H at 2.5 bohr from a hard wall, in an electric field of 0.15: a short moment bootstrap, with its complete proof

An electron moves at distance r from a nucleus of charge 1 fixed at the origin. An electric field of 0.15 is parallel to z. A hard wall confines it to z ≥ −2.5. E is the ground-state energy. In atomic units
  H = −∇²/2 + V, with V = 3z/20 − 1/r.
A large variational calculation gives a computed E, which guides the searches but is not used in the proofs. The task is to bound E from both sides without a basis set, by a proof that can be checked by hand.

The configurations are |z| ≤ r with z ≥ −2.5. The lowest state is unique and has no nodes, so it is a function of r and z. With Δ = ∇²,
  |∇r|² = 1, |∇z|² = 1, ∇r·∇z = z/r, Δr = 2/r, Δz = 0.

Let ψ be the lowest state, ⟨X⟩ the mean of X with weight |ψ|², and g = ∇ ln ψ. For any function f, ⟨f(H − E)⟩ = 0, which after integrating by parts reads
  ⟨f|g|²/2 + f(V − E) − Δf/4⟩ = 0.
For any vector field Y, integrating by parts gives
  ⟨Y·g + div Y/2⟩ = 0,
where div(h∇v) = ∇h·∇v + hΔv. Here Y and ∇f must stay bounded near the charges, have no jumps, and grow at most like a power, so that no boundary term is left. The bootstrap keeps a few of these identities, forgets that they come from a wave function, and allows any probability distribution of the configuration and of g that satisfies them. The bound is the lowest energy of any allowed distribution. An identity that this distribution already satisfies can't improve it alone. One that it violates may not either, if other distributions tie with it. To prove a bound, add the identities with multipliers, so that f and Y become sums. Completing the square in g gives
  ⟨f(V − E) − Δf/4 + div Y/2 − |Y|²/(2f)⟩ ≤ 0, provided that f ≥ 0.
So if the function in these brackets is nowhere negative with E₀ in place of E, then (E − E₀)⟨f⟩ ≥ 0, and E ≥ E₀. “Proved” means that this was verified rigorously for all configurations by Bernstein subdivision. Proved bounds are rounded outwards. Limits are for ε → 0⁺, and a vanishing probability can still add to a mean that is large there. The distributions are rounded, so they meet even the kept identities only to within about 3% of their terms.

Each round scans a list of 18 simple identities for single additions, taking each f with its matching Y. It also looks for groups, by adding all the identities up to some degree and, if they gain, dropping the least useful in turn. It sets aside additions that gain too little, are numerically doubtful, or would bring more than 6 new identities or 12 in all. Of the rest it keeps the one with the largest estimate of ln(old gap/new gap)/(n + 1), even if another has a better bound. Here n is the number of identities added, and the gap is to the computed E. Any other additions shown are picked afterwards, and only if their bounds are worse and don't nearly tie. The tests on the distributions also come afterwards, and play no part in the choice.

Start with (1) and (2):
  (1) f = 1: ⟨|g|²⟩/2 + 3⟨z⟩/20 − ⟨1/r⟩ − E = 0.
  (2) Y = ∇r: ⟨∇r·g⟩ + ⟨1/r⟩ = 0.
With f = 1 and Y = ∇r, E ≥ −0.88 is proved.
The allowed distribution with the lowest energy is about this one (computed), which no wave function has:
  probability 1 at r = 2.5, z = −2.5 (at the wall, along −z), with g = −∇r
  probability 0.6ε at r = ε, z = 0 (at the origin, at 90° to +z), with g = −∇r

Round 1. Some of the candidate identities, tested on this distribution with E = −0.88:
  (3) f = r: ⟨r|g|²⟩/2 − ⟨1/r⟩/2 − 1 + 3⟨rz⟩/20 − E⟨r⟩ = 0.
    Here the left side is 1.25 − 0.50 − 1.00 − 0.94 + 2.20 ≈ 1.01.
  (4) Y = r∇r: ⟨r∇r·g⟩ + 3/2 = 0.
    Here the left side is −2.50 + 1.50 ≈ −1.00.
  (5) f = z²: ⟨z²|g|²⟩/2 − 1/2 − ⟨z²/r⟩ + 3⟨z³⟩/20 − E⟨z²⟩ = 0.
    Here the left side is 3.13 − 0.50 − 2.50 − 2.34 + 5.50 ≈ 3.29.
  (6) Y = z²∇r: ⟨z²∇r·g⟩ + 2⟨z²/r⟩ = 0.
    Here the left side is −6.25 + 5.00 ≈ −1.25.
  (7) Y = ∇z: ⟨∇z·g⟩ = 0.
    Here the left side is 1.00.
  (8) f = z: ⟨z|g|²⟩/2 + 3⟨z²⟩/20 − ⟨z/r⟩ − E⟨z⟩ = 0.
    Here the left side is −1.25 + 0.94 + 1.00 − 2.20 ≈ −1.51.
  (9) Y = z∇r: ⟨z∇r·g⟩ + 3⟨z/r⟩/2 = 0.
    Here the left side is 2.50 − 1.50 ≈ 1.00.
Adding identities to those kept so far would give (computed):
  (3) and (4): E ≥ −0.77
  (5) and (6): E ≥ −0.66
  (7): no gain (meaning under about 1% of what is left to gain)
  (8) and (9): E ≥ −0.81
Keep (5) and (6). Leaving one of them out would give, for example (computed):
  (5) alone: E ≥ −0.74
With f = 1 + 0.26z² and Y = (1 + 0.13z²)∇r, E ≥ −0.668 is proved.
The allowed distribution with the lowest energy is about this one (computed), which no wave function has:
  probability 0.627 at r = 0.83, z = −0.58 (at 134° to +z), with g = −0.96∇r
  probability 0.16 at r = 2.5, z = −2.5 (at the wall, along −z), with g = −0.69∇r
  probability 0.16 at r = 7.1, z = −2.5 (at the wall, at 111° to +z), with g = −0.69∇r
  probability 0.053 at r = 1.5, z = −0.5 (at 109° to +z), with g = −0.969∇r

Round 2. Some of the candidate identities, tested on this distribution with E = −0.668:
  (10) Y = z∇z: ⟨z∇z·g⟩ + 1/2 = 0.
    Here the left side is −0.626 + 0.500 ≈ −0.126.
  (7) as above.
    Here the left side is 0.587.
  (9) as above.
    Here the left side is 0.93 − 1.01 ≈ −0.08.
  (11) f = rz: ⟨rz|g|²⟩/2 − ⟨z/r⟩ − ⟨z⟩ + 3⟨rz²⟩/20 − E⟨rz⟩ = 0.
    Here the left side is −1.07 + 0.67 + 1.19 + 1.47 − 2.79 ≈ −0.53.
  (12) Y = rz∇r: ⟨rz∇r·g⟩ + 2⟨z⟩ = 0.
    Here the left side is 2.98 − 2.38 ≈ 0.60.
  (8) as above.
    Here the left side is −0.370 + 0.334 + 0.672 − 0.795 ≈ −0.159.
Adding identities to those kept so far would give (computed):
  (10): no gain
  (7) and (9): E ≥ −0.603
  (9): no gain
  (11) and (12): no gain
  (8) and (9): E ≥ −0.642
  (7): E ≥ −0.655
Keep (7) and (9). The optimum is near f = 1 + 0.103z² and Y = (1 + 0.19z + 0.0744z²)∇r + 0.283∇z.
The search goes on, and adds identities in one more round. A short proof is then sought for each round in turn, from the last back, and this is the latest round that gives one. The best bound proved along the way, by Bernstein subdivision, is E ≥ −0.551, with f = 1 + 0.22z + 0.006r² + 0.02rz − 0.025z² and Y = (1.0043 + 0.4z + 0.033z²)∇r + (0.326 − 0.04z²)∇z.

For a short proof, settle for E₀ = −0.62. Try larger and larger scales for the multipliers, rounding them to whole numbers one at a time and optimizing the rest again. The shortest proof found has f = 23 + 3z² and Y = (23 + 4z + 2z²)∇r + 6∇z. Then
  Δf = 6
  div Y = 46/r + 12z/r + 8z²/r
  |Y|² = (23 + 4z + 2z²)² + 36 + 12z(23 + 4z + 2z²)/r
  U = f(V − E₀) − Δf/4 + div Y/2 = 12.76 + 6z/r + z²/r + 3.45z + 1.86z² + 0.45z³
No term of f is negative, so it remains to show that 2fU ≥ |Y|². Multiply by D = 50r, which is positive:
  2DU = 1276r + 600z + 345rz + 100z² + 186rz² + 45rz³
  D|Y|² = 28250r + 13800z + 9200rz + 2400z² + 5400rz² + 1200z³ + 800rz³ + 200rz⁴
  N = D(2fU − |Y|²) = 1098r − 1265rz − 100z² + 2706rz² + 600z³ + 1270rz³ + 300z⁴ + 358rz⁴ + 135rz⁵
Take out squares, and factors that can't be negative in any configuration:
  N = 30r(1 − 4z)²(5 + 2z) + 9(1 − 4z)²(5 + 2z)(r + z) + 45(r − z) + (217r + 24z² + 22rz² + 135rz⁴)(5 + 2z)/2 + 631r/2 + 182z² + 155rz² + 12z⁴ + 41rz⁴/2
In the final forms, every term is a product of squares and of factors that are nonnegative in the allowed ranges, so N ≥ 0 everywhere, and E ≥ −0.62.

For an upper bound, try ψ = P exp(−S), with S = α(r + z) and P equal to (2.5 + z) times a polynomial. With the parameters optimized (computed), a constant polynomial gives −0.439.
For one more term in it, 11 candidates are tried. The best, and a few of those that do clearly worse, would give:
  rz²: −0.444
  rz: −0.459
  r − z: −0.476
Keep r − z.

Take S = 3(r + z)/4 and P = (2.5 + z)(8 − r + z). By the variational principle E ≤ ⟨WP² + |∇P|²/2⟩/⟨P²⟩, where ⟨X⟩ is now the mean of X with weight exp(−2S). Here
  W = V + ΔS/2 − |∇S|²/2 = −1/(4r) − 9/16 − 9z/(16r) + 3z/20
  P² = 400 − 100r + 420z + 25r²/4 − 185rz/2 + 601z²/4 + 5r²z − 26rz² + 21z³ + r²z² − 2rz³ + z⁴
  |∇P|²/2 = 233/4 − 105z/(4r) − 21r/2 − 31z²/(2r) + 26z + r²/2 − 2rz − 2z³/r + 7z²/2
Put r = v + w and z = v − w. The volume element is proportional to v + w, with w from 0 to 2.5 + v and v from 0 to ∞. Every integrand is then a polynomial times an exponential, and ∫vⁿ exp(−kv) = n!/kⁿ⁺¹.
With the exact means, ⟨P²⟩ ≈ 68.15 and ⟨WP² + |∇P|²/2⟩ ≈ −32.35, which proves E ≤ −0.474.

Together, −0.62 ≤ E ≤ −0.474, a window of 0.146.